Sums of squares for the gap of a 6-state chain with a matrix-product ground state

On an infinite chain with the states |0⟩, |1⟩, |2⟩, |3⟩, |4⟩, |5⟩, Ω has amplitudes ⋯A(s₁)A(s₂)⋯, where
A(0) = [[0,0,0], [0,0,0], [1,0,0]]
A(1) = [[1,0,0], [0,1,0], [0,0,1]]
A(2) = [[0,0,1], [0,0,0], [0,0,0]]
A(3) = [[0,2,0], [0,0,0], [0,0,0]]
A(4) = [[1,0,0], [0,0,0], [0,0,1]]
A(5) = [[0,0,0], [1,0,0], [0,1,0]]
In H = Σhᵢ, each h projects 2 adjacent sites on the kernel of their density matrix in Ω. Bound the bulk gap Δ.

All bounds are rounded outwards (lower ones down, upper ones up). The percentage width comes from the printed bounds, as does the percentage after “at least”, which is rounded down.

The entries of A(s₁)A(s₂) give the 2-site states that occur in Ω:
(1,1): |11⟩ + |14⟩ + |20⟩ + 2|35⟩ + |41⟩ + |44⟩
(1,2): 2|13⟩ + |25⟩ + 2|31⟩ + 2|43⟩
(1,3): |12⟩ + |21⟩ + |24⟩ + |42⟩
(2,1): |15⟩ + |51⟩ + |54⟩
(2,2): |11⟩ + 2|53⟩
(2,3): |52⟩
(3,1): |01⟩ + |04⟩ + |10⟩ + |40⟩ + |55⟩
(3,2): 2|03⟩ + |15⟩ + |45⟩ + |51⟩
(3,3): |02⟩ + |11⟩ + |14⟩ + |41⟩ + |44⟩
They span 9 of 36 dimensions. Products of length 2 span all 3×3 matrices and 3 sites have exactly 9 zero-energy states. So on any longer stretch those differ only by their end indices, and Ω is the infinite chain's only one. The range of h, split into the parts P that it does not mix, is the orthogonal complement, spanned by these orthogonal vectors (squared norms in brackets):
P₁: φ₁ = |00⟩ (1); φ₂ = |05⟩ (1); φ₃ = |22⟩ (1); φ₄ = |23⟩ (1); φ₅ = |30⟩ (1); φ₆ = |32⟩ (1); φ₇ = |33⟩ (1); φ₈ = |34⟩ (1); φ₉ = |50⟩ (1)
P₂: φ₁₀ = |01⟩ − |04⟩ (2); φ₁₁ = |10⟩ − |40⟩ (2); φ₁₂ = |01⟩ + |04⟩ − |10⟩ − |40⟩ (4); φ₁₃ = |01⟩ + |04⟩ + |10⟩ + |40⟩ − 4|55⟩ (20)
P₃: φ₁₄ = |14⟩ − |41⟩ (2); φ₁₅ = |02⟩ + |20⟩ − |44⟩ (3); φ₁₆ = 2|11⟩ − |14⟩ − |41⟩ − |53⟩ (7); φ₁₇ = 2|02⟩ − 4|20⟩ + 3|35⟩ − 2|44⟩ (33); φ₁₈ = 70|02⟩ − 44|11⟩ − 55|14⟩ + 14|20⟩ + 28|35⟩ − 55|41⟩ + 84|44⟩ + 22|53⟩ (21406)
P₄: φ₁₉ = |15⟩ − |51⟩ (2); φ₂₀ = |03⟩ − 2|45⟩ (5); φ₂₁ = 4|03⟩ − 5|15⟩ + 2|45⟩ − 5|51⟩ + 10|54⟩ (170)
P₅: φ₂₂ = |12⟩ − |21⟩ (2); φ₂₃ = |24⟩ − |42⟩ (2); φ₂₄ = |12⟩ + |21⟩ − |24⟩ − |42⟩ (4)
P₆: φ₂₅ = |13⟩ − |31⟩ (2); φ₂₆ = 2|25⟩ − |43⟩ (5); φ₂₇ = 5|13⟩ − 4|25⟩ + 5|31⟩ − 8|43⟩ (130)

The transfer map E(X) = ΣA(s)XA(s)ᵀ is [[2,4,1], [1,1,0], [1,1,2]] on X₁₁,X₂₂,X₃₃, [[1,0], [1,1]] on X₁₂,X₂₃ (likewise transposed) and 2 on X₁₃ (likewise transposed). From (x − 1)⁴(x − 2)²(x − 4)(x² − x − 1) = 0 its top eigenvalue is λ = 4, with left eigenvector L = diag(2, 3, 1) and right R = diag(3, 1, 2). The next in modulus is 2, so the correlation length is 1.44.

Upper bound. Superpose, with phases zˣ = e^(ikx), the states in which site x has B in place of A, where B(0) = 0, B(1) = 4e₃₁, B(2) = 3e₁₁, B(3) = 0, B(4) = 4e₃₁, B(5) = 0 in matrix units eᵢⱼ. A term of H feels only the copies with B under it, and each φ with N ≠ 0 contributes:
φ | N = ⟨φ|BA + zAB⟩ | tr(N†LNR)/‖φ‖²
φ₃ | 3e₁₃ | 36
φ₄ | 6e₁₂ | 72
φ₁₅ | (−4−z)e₃₁ | 17 + 8 cos k
φ₁₇ | (−8−2z)e₃₁ | 68/11 + (32/11) cos k
φ₁₈ | (−280−70z)e₃₁ | 11.67 + (8400/1529) cos k
φ₂₂ | (−3−z)e₁₁ + 4e₃₃ | 46 + 18 cos k
φ₂₃ | (3+z)e₁₁ − 4e₃₃ | 46 + 18 cos k
φ₂₅ | 8e₃₂ | 32
φ₂₆ | −8e₃₂ | 64/5
φ₂₇ | −24e₃₂ | 288/65
The sum 284.1 + (7284/139) cos k, over λ²tr(LR) = 176, is the energy per site: 1.912 at k = 0. Copies 0,1,2,3 sites apart overlap by 75/22, 21/11, 21/22, 21/44, and the Fourier sum of all overlaps is the squared norm per site, 243/22. So Δ ≤ 0.174. The single mode Σₓe^(ikx)(Oₓ − ⟨O⟩)Ω with O = |3⟩⟨3| and k = 0 gives 0.627. Optimizing B on 1, 2 sites (45, 270 parameters, 0.1 s) gives Δ ≤ 0.173, 0.158 at k = 0.

Lower bounds. Let εₘ be the least nonzero level of m consecutive terms with open ends. Terms more than 1 apart commute, so their products are ≥ 0, and ‖h‖ ≤ 1. Squaring the block and adding its translates, as Knabe did, then gives Δ ≥ (mεₘ − 1)/(m − 1), which no length below makes positive. More flexibly, a semidefinite program makes Σᵢⱼhᵢhⱼ/(m − |i − j|) − γΣhᵢ/m + Y⊗1 − 1⊗Y ≥ 0 on the block, where Y acts on the excited states of m − 1 terms, within each class of strings that they connect. Over all translates Y cancels and only distant products are missing, so H² ≥ γH and Δ ≥ γ.
m | largest matrix | εₘ ≥ | unknowns in Y | γ | seconds
2 | 37 | 0.2023 | 52 | fails (≈ −0.21) | 0.07
3 | 192 | 0.2049 | 2254 | 0.108 | 8

What mattered at m = 3. Each version of that inequality is limited by a worst block state (uncertified), whose products at distance 0, 1, … add up to about the best γ, in units of its energy. With Y = 0 it has 26, 52, 22% of its energy on successive terms, whereas Y forces equal shares.
version | % of its energy in the leading parts of h | products by distance | γ
Y = 0 | P₁: 33, P₃: 27, P₄: 19, P₂: 18, the rest: 3 | 1.000, −1.194, 0.031 | none
no products beyond distance 1 | P₃: 36, P₁: 32, P₄: 15, P₆: 8, the rest: 9 | 1.000, −1.079 | none
full | P₁: 37, P₃: 27, P₅: 21, P₆: 8, the rest: 7 | 1.000, −0.954, 0.063 | 0.108
The best trial state puts 36, 1, 14, 2, 36, 11% of its energy in P₁, P₂, P₃, P₄, P₅, P₆.

So 0.108 ≤ Δ ≤ 0.158, a width of 32% of the upper bound. The level ε₃ exceeds Δ by at least 29%. A ring of 5 sites has gap 0.142 (uncertified).